Intermediate Hamiltonians for a sum of two powers in two dimensions

In the continuum in two dimensions, H = −∇² + V(r) (ħ = 1, mass ½), with V(r) = r⁴ + √r. Bound the lowest level E with |m| = 1 and with |m| = 2, by splitting off a solvable harmonic Hamiltonian H₀ and projecting the rest on N functions. Errors, in brackets, are relative to the kinetic energy.

Bounds are rounded outwards (lower ones down, upper ones up). Errors come from the printed numbers.

Write H = H₀ + W with W > 0. By Cauchy–Schwarz, W ≥ Σ|i⟩(B⁻¹)ᵢⱼ⟨j| for any N functions, where Bᵢⱼ = ⟨i|1/W|j⟩. Bazley takes H₀'s lowest eigenstates, so the levels are bounded below by those of an N×N matrix, but capped at the first level of H₀ that is left out. Ritz's upper bound uses ⟨i|W|j⟩ in place of B⁻¹. Integrals and eigenvalues are enclosed in interval arithmetic, and errors are measured from the middle of a validated node count's interval. The tables give that matrix's lowest eigenvalue, the cap, and the resulting bounds.

For |m| = 1, 6.378090 < E < 6.378091, with a kinetic energy near 3.68, and the next level is between 14.86564 and 14.86565, with a kinetic energy near 9.30. The base potential 2.25r² − 0.3 leaves W = 0.3 + √r − 2.25r² + r⁴. H₀'s levels begin 5.7, 11.7 and 17.7, and its first two reduced radial functions are r^(3/2) e^(−3r²/4) and (1 − 3r²/4)r^(3/2) e^(−3r²/4). In the first, ⟨1/W⟩ ≈ 6.03709, whose inverse 0.165643 replaces ⟨W⟩ ≈ 0.990451. For N = 2, with normalized functions, B ≈ [[6.037091, 2.212648], [2.212648, 1.684493]] and B⁻¹ ≈ [[0.319418, −0.419569], [−0.419569, 1.14477]].
N | matrix's lowest | cap | lower | Ritz | lower, next level
1 | 5.866 | 11.7 | 5.86 (14%) | 6.70 (8.7%) | 11.70 (34%)
2 | 5.994 | 17.7 | 5.99 (11%) | 6.398 (0.54%) | 12.87 (21%)
3 | 6.2907 | 23.7 | 6.290 (2.4%) | 6.395 (0.46%) | 14.44 (4.6%)
4 | 6.37361 | 29.7 | 6.3736 (0.12%) | 6.3804 (0.063%) | 14.44 (4.6%)
6 | 6.37637 | 41.7 | 6.3763 (0.049%) | 6.37823 (0.0038%) | 14.853 (0.14%)

Lowering the base to 2.25r² − 9.3 makes W more nearly constant, but lowers the caps. In its lowest state, ⟨1/W⟩ ≈ 0.1028188, whose inverse 9.72585 replaces ⟨W⟩ ≈ 9.99045. For N = 2, with normalized functions, B ≈ [[0.1028188, 0.01094710], [0.01094710, 0.07883662]] and B⁻¹ ≈ [[9.87179, −1.37078], [−1.37078, 12.8748]].
N | matrix's lowest | cap | lower | Ritz | lower, next level
1 | 6.4258 | 2.7 | 2.70 (99.9%) | 6.70 (8.7%) | 2.7 (131%)
2 | 6.3677 | 8.7 | 6.367 (0.30%) | 6.398 (0.54%) | 8.70 (66%)
3 | 6.37008 | 14.7 | 6.3700 (0.22%) | 6.395 (0.46%) | 14.70 (1.8%)
4 | 6.37709 | 20.7 | 6.3770 (0.030%) | 6.3804 (0.063%) | 14.844 (0.23%)
6 | 6.377893 | 32.7 | 6.37789 (0.0054%) | 6.37823 (0.0038%) | 14.8622 (0.037%)
The cap sets the lower bound on E at N = 1.
The lowered base gives the better lower bound on E at N = 2, 3, 4 and 6.

For |m| = 2, 10.0070292 < E < 10.0070293, with a kinetic energy near 6.04, and the next level is between 19.4326 and 19.4327, with a kinetic energy near 12.3. With the base 2.25r² − 0.3, H₀'s levels begin 8.7, 14.7 and 20.7, and its first two reduced radial functions are r^(5/2) e^(−3r²/4) and (1 − r²/2)r^(5/2) e^(−3r²/4). In the first, ⟨1/W⟩ ≈ 4.47251, whose inverse 0.223588 replaces ⟨W⟩ ≈ 2.28509. For N = 2, with normalized functions, B ≈ [[4.472513, 3.416283], [3.416283, 3.187218]] and B⁻¹ ≈ [[1.23350, −1.32215], [−1.32215, 1.73093]].
N | matrix's lowest | cap | lower | Ritz | lower, next level
1 | 8.924 | 14.7 | 8.92 (18%) | 10.99 (16%) | 14.7 (38%)
2 | 9.675 | 20.7 | 9.67 (5.6%) | 10.043 (0.60%) | 16.6 (23%)
3 | 9.814 | 26.7 | 9.81 (3.3%) | 10.027 (0.33%) | 18.69 (6.0%)
4 | 9.9836 | 32.7 | 9.983 (0.40%) | 10.0151 (0.13%) | 18.99 (3.6%)
6 | 10.00512 | 44.7 | 10.0051 (0.032%) | 10.007108 (0.0013%) | 19.376 (0.46%)

Lowering the base to 2.25r² − 9.3 makes W more nearly constant, but lowers the caps. In its lowest state, ⟨1/W⟩ ≈ 0.0950780, whose inverse 10.5177 replaces ⟨W⟩ ≈ 11.2851. For N = 2, with normalized functions, B ≈ [[0.0950780, 0.0183153], [0.0183153, 0.0702382]] and B⁻¹ ≈ [[11.0739, −2.88764], [−2.88764, 14.9902]].
N | matrix's lowest | cap | lower | Ritz | lower, next level
1 | 10.218 | 5.7 | 5.70 (71%) | 10.99 (16%) | 5.7 (112%)
2 | 9.9943 | 11.7 | 9.994 (0.22%) | 10.043 (0.60%) | 11.7 (63%)
3 | 9.9944 | 17.7 | 9.994 (0.22%) | 10.027 (0.33%) | 17.7 (14%)
4 | 10.00275 | 23.7 | 10.0027 (0.072%) | 10.0151 (0.13%) | 19.409 (0.19%)
6 | 10.006865 | 35.7 | 10.00686 (0.0028%) | 10.007108 (0.0013%) | 19.422 (0.087%)
The cap sets the lower bound on E at N = 1.
The lowered base gives the better lower bound on E at N = 2, 3, 4 and 6.